Anticommuting sets for the XYZ model on two triangles that share a side

Each site has a spin ½ with Pauli matrices X, Y, Z, and a string is a product of these. Enclose the lowest eigenvalue E₀ of
  (a) H = −3X₁X₂ − 3X₁X₃ − 4X₂X₃ − 3X₂X₄ − 3X₃X₄ − 2Y₁Y₂ − 2Y₁Y₃ − Y₂Y₃ − 2Y₂Y₄ − 2Y₃Y₄ + 2Z₁Z₂ + 2Z₁Z₃ + 2Z₂Z₃ + 2Z₂Z₄ + 2Z₃Z₄
  (b) H = −X₁X₂ − X₁X₃ − X₂X₃ − X₂X₄ − X₃X₄ − 2Y₁Y₂ − 2Y₁Y₃ − 2Y₂Y₃ − 2Y₂Y₄ − 2Y₃Y₄ + 2Z₁Z₂ + 2Z₁Z₃ + 2Z₂Z₃ + 2Z₂Z₄ + 2Z₃Z₄

Bounds are rounded outwards (lower ones down, upper ones up). Percentages come from the rounded numbers as printed.

(a) Giving each term its own lowest eigenvalue, E₀ ≥ −35. These terms anticommute:
  X₁X₂ with Y₁Y₃, Y₂Y₃, Y₂Y₄, Z₁Z₃, Z₂Z₃, Z₂Z₄
  X₁X₃ with Y₁Y₂, Y₂Y₃, Y₃Y₄, Z₁Z₂, Z₂Z₃, Z₃Z₄
  X₂X₃ with Y₁Y₂, Y₁Y₃, Y₂Y₄, Y₃Y₄, Z₁Z₂, Z₁Z₃, Z₂Z₄, Z₃Z₄
  X₂X₄ with Y₁Y₂, Y₂Y₃, Y₃Y₄, Z₁Z₂, Z₂Z₃, Z₃Z₄
  X₃X₄ with Y₁Y₃, Y₂Y₃, Y₂Y₄, Z₁Z₃, Z₂Z₃, Z₂Z₄
  Y₁Y₂ with Z₁Z₃, Z₂Z₃, Z₂Z₄
  Y₁Y₃ with Z₁Z₂, Z₂Z₃, Z₃Z₄
  Y₂Y₃ with Z₁Z₂, Z₁Z₃, Z₂Z₄, Z₃Z₄
  Y₂Y₄ with Z₁Z₂, Z₂Z₃, Z₃Z₄
  Y₃Y₄ with Z₁Z₃, Z₂Z₃, Z₂Z₄
A sum Σ aP of mutually anticommuting strings squares to Σ a², so it is at least −√(Σ a²). Splitting the terms into such groups,
  −3X₁X₂ + 2Z₁Z₃ ≥ −√(9 + 4) = −√13
  2Z₁Z₂ − 4X₂X₃ − 2Y₁Y₃ ≥ −√(4 + 16 + 4) = −2√6
  −2Y₁Y₂ + 2Z₂Z₄ ≥ −√(4 + 4) = −2√2
  −3X₁X₃ − Y₂Y₃ + 2Z₃Z₄ ≥ −√(9 + 1 + 4) = −√14
  2Z₂Z₃ − 3X₃X₄ − 2Y₂Y₄ ≥ −√(4 + 9 + 4) = −√17
  −3X₂X₄ − 2Y₃Y₄ ≥ −√(9 + 4) = −√13
and E₀ ≥ −2√2 − 2√6 − 2√13 − √14 − √17 ≥ −22.8033.

Putting a = ⟨P⟩ gives Σ⟨P⟩² ≤ 1 on any such set. These inequalities can be added with weights, even where the sets overlap. The weighted sets
  1 × {X₂X₃, Y₁Y₂, Z₁Z₃}
  1 × {X₁X₂, Y₁Y₃, Z₂Z₃}
  1 × {X₂X₄, Y₂Y₃, Z₁Z₂}
  1 × {X₃X₄, Y₂Y₃, Z₂Z₄}
  1 × {X₂X₃, Y₂Y₄, Z₃Z₄}
  1 × {X₁X₃, Y₃Y₄, Z₂Z₃}
add up to ⟨X₁X₂⟩² + ⟨X₁X₃⟩² + 2⟨X₂X₃⟩² + ⟨X₂X₄⟩² + ⟨X₃X₄⟩² + ⟨Y₁Y₂⟩² + ⟨Y₁Y₃⟩² + 2⟨Y₂Y₃⟩² + ⟨Y₂Y₄⟩² + ⟨Y₃Y₄⟩² + ⟨Z₁Z₂⟩² + ⟨Z₁Z₃⟩² + 2⟨Z₂Z₃⟩² + ⟨Z₂Z₄⟩² + ⟨Z₃Z₄⟩² ≤ 6. By Cauchy–Schwarz, with each squared coupling divided by its coefficient in that sum,
  ⟨H⟩² ≤ 6·(9 + 9 + 16/2 + 9 + 9 + 4 + 4 + 1/2 + 4 + 4 + 4 + 4 + 4/2 + 4 + 4) = 471,
so E₀ ≥ −√471 ≥ −21.7026.

For an upper bound, start from the uniform mixture with X₁X₂ = X₁X₃ = X₃X₄ = 1. With c = cos θ and s = sin θ, U = exp(iθG/2) has U†PU = cP + i·sPG if P anticommutes with G. Apply U in turn for
  G = Y₂X₃Z₄, c₁ = 12/13, s₁ = −5/13
  G = X₁Z₃Y₄, c₂ = 12/13, s₂ = −5/13
  G = Y₁X₂Z₃, c₃ = 24/25, s₃ = −7/25
  G = Z₁Y₂X₃, c₄ = 24/25, s₄ = −7/25
Only products of the fixed strings have nonzero means in the starting state, so ⟨X₁X₂⟩ = ⟨X₃X₄⟩ = c₁c₃ = 288/325, ⟨X₁X₃⟩ = ⟨X₂X₄⟩ = c₂c₄ = 288/325, ⟨X₂X₃⟩ = c₁c₂c₃c₄ = 82944/105625, ⟨Y₁Y₂⟩ = −c₂s₄ = 84/325, ⟨Y₁Y₃⟩ = −c₁c₂s₃ = 1008/4225, ⟨Y₂Y₃⟩ = s₁s₂c₄ + c₁s₃s₄ = 22644/105625, ⟨Y₂Y₄⟩ = −s₁c₃ = 24/65, ⟨Y₃Y₄⟩ = −s₂c₃c₄ = 576/1625, ⟨Z₁Z₂⟩ = c₁c₂c₃s₄ = −24192/105625, ⟨Z₁Z₃⟩ = c₁s₃c₄ − s₁s₂s₄ = −21833/105625, ⟨Z₂Z₃⟩ = 0, ⟨Z₂Z₄⟩ = s₁c₂c₃c₄ = −6912/21125, ⟨Z₃Z₄⟩ = c₁s₂c₄ − s₁s₃s₄ = −6563/21125. This gives ⟨H⟩ = −3·(288/325) − 3·(288/325) − 4·(82944/105625) − 3·(288/325) − 3·(288/325) − 2·(84/325) − 2·(1008/4225) − 22644/105625 − 2·(24/65) − 2·(576/1625) + 2·(−24192/105625) + 2·(−21833/105625) + 2·(−6912/21125) + 2·(−6563/21125) ≤ −18.5779.

Hence −21.7026 ≤ E₀ ≤ −18.5779, a gap of 17% of the trial energy's depth below the spectrum's mean (at 0). Numerically (uncertified) E₀ ≈ −21.1947, so the upper bound has 84% of the slack. In the numerical ground state the sets have Σ⟨P⟩² ≈ 1.00, 1.00, 1.00, 1.00, 1.00, 1.00. Equality in the bound would need, among other things, ⟨Z₂Z₃⟩ ≈ −0.28, ⟨Z₁Z₂⟩ ≈ −0.55 and ⟨Z₁Z₃⟩ ≈ −0.55, where that state has −0.02, −0.46 and −0.46.

(b) Term by term, E₀ ≥ −25. Grouping the terms,
  −X₁X₂ + 2Z₁Z₃ ≥ −√(1 + 4) = −√5
  2Z₁Z₂ − X₁X₃ − 2Y₂Y₃ ≥ −√(4 + 1 + 4) = −3
  −2Y₁Y₂ + 2Z₂Z₃ − X₂X₄ ≥ −√(4 + 4 + 1) = −3
  −X₂X₃ + 2Z₂Z₄ − 2Y₃Y₄ ≥ −√(1 + 4 + 4) = −3
  −2Y₁Y₃ + 2Z₃Z₄ ≥ −√(4 + 4) = −2√2
  −X₃X₄ − 2Y₂Y₄ ≥ −√(1 + 4) = −√5
and E₀ ≥ −9 − 2√2 − 2√5 ≥ −16.3006.

The weighted sets
  3 × {X₂X₃, Y₁Y₂, Z₁Z₃}
  2 × {X₁X₂, Y₁Y₃, Z₂Z₃}
  1 × {X₂X₃, Y₁Y₃, Z₁Z₂}
  2 × {X₂X₄, Y₂Y₃, Z₁Z₂}
  2 × {X₃X₄, Y₂Y₃, Z₂Z₄}
  3 × {X₂X₃, Y₂Y₄, Z₃Z₄}
  2 × {X₁X₃, Y₃Y₄, Z₂Z₃}
  1 × {X₂X₃, Y₃Y₄, Z₂Z₄}
add up to 2⟨X₁X₂⟩² + 2⟨X₁X₃⟩² + 8⟨X₂X₃⟩² + 2⟨X₂X₄⟩² + 2⟨X₃X₄⟩² + 3⟨Y₁Y₂⟩² + 3⟨Y₁Y₃⟩² + 4⟨Y₂Y₃⟩² + 3⟨Y₂Y₄⟩² + 3⟨Y₃Y₄⟩² + 3⟨Z₁Z₂⟩² + 3⟨Z₁Z₃⟩² + 4⟨Z₂Z₃⟩² + 3⟨Z₂Z₄⟩² + 3⟨Z₃Z₄⟩² ≤ 16. By Cauchy–Schwarz,
  ⟨H⟩² ≤ 16·(1/2 + 1/2 + 1/8 + 1/2 + 1/2 + 4/3 + 4/3 + 4/4 + 4/3 + 4/3 + 4/3 + 4/3 + 4/4 + 4/3 + 4/3) = 710/3,
so E₀ ≥ −15.3840.

For an upper bound, start from the state with Z₁Z₂ = Z₃Z₄ = −1, Y₁Y₂ = Y₃Y₄ = 1. Apply U in turn for
  G = Y₁X₃Z₄, c₁ = 21/29, s₁ = −20/29
  G = X₁Z₃Y₄, c₂ = 4/5, s₂ = 3/5
  G = Y₂X₃Z₄, c₃ = 40/41, s₃ = −9/41
Then ⟨X₁X₂⟩ = ⟨X₃X₄⟩ = c₁c₃ − s₁s₃ = 660/1189, ⟨X₁X₃⟩ = ⟨X₂X₄⟩ = s₂ = 3/5, ⟨X₂X₃⟩ = c₁s₂c₃ − s₁s₂s₃ = 396/1189, ⟨Y₁Y₂⟩ = ⟨Y₃Y₄⟩ = c₂ = 4/5, ⟨Y₁Y₃⟩ = ⟨Y₂Y₄⟩ = −s₁c₃ − c₁s₃ = 989/1189, ⟨Y₂Y₃⟩ = −s₁c₂c₃ − c₁c₂s₃ = 3956/5945, ⟨Z₁Z₂⟩ = ⟨Z₃Z₄⟩ = −c₁c₂c₃ + s₁c₂s₃ = −528/1189, ⟨Z₁Z₃⟩ = ⟨Z₂Z₄⟩ = s₁s₂c₃ + c₁s₂s₃ = −2967/5945, ⟨Z₂Z₃⟩ = 0. This gives ⟨H⟩ = −660/1189 − 3/5 − 396/1189 − 3/5 − 660/1189 − 2·(4/5) − 2·(989/1189) − 2·(3956/5945) − 2·(989/1189) − 2·(4/5) + 2·(−528/1189) + 2·(−2967/5945) + 2·(−2967/5945) + 2·(−528/1189) ≤ −14.2738.

Hence −15.3840 ≤ E₀ ≤ −14.2738, a gap of 7.8% of the trial energy's depth below the spectrum's mean (at 0). Numerically E₀ ≈ −14.2943, so the lower bound has 98% of the slack. In the ground state the sets have Σ⟨P⟩² ≈ 1.00, 1.00, 1.00, 1.00, 1.00, 1.00, 1.00, 1.00. Equality in the bound would need, among other things, ⟨Z₂Z₃⟩ ≈ −0.52, ⟨Z₁Z₂⟩ ≈ −0.69 and ⟨Z₁Z₃⟩ ≈ −0.69, where that state has 0.05, −0.50 and −0.50.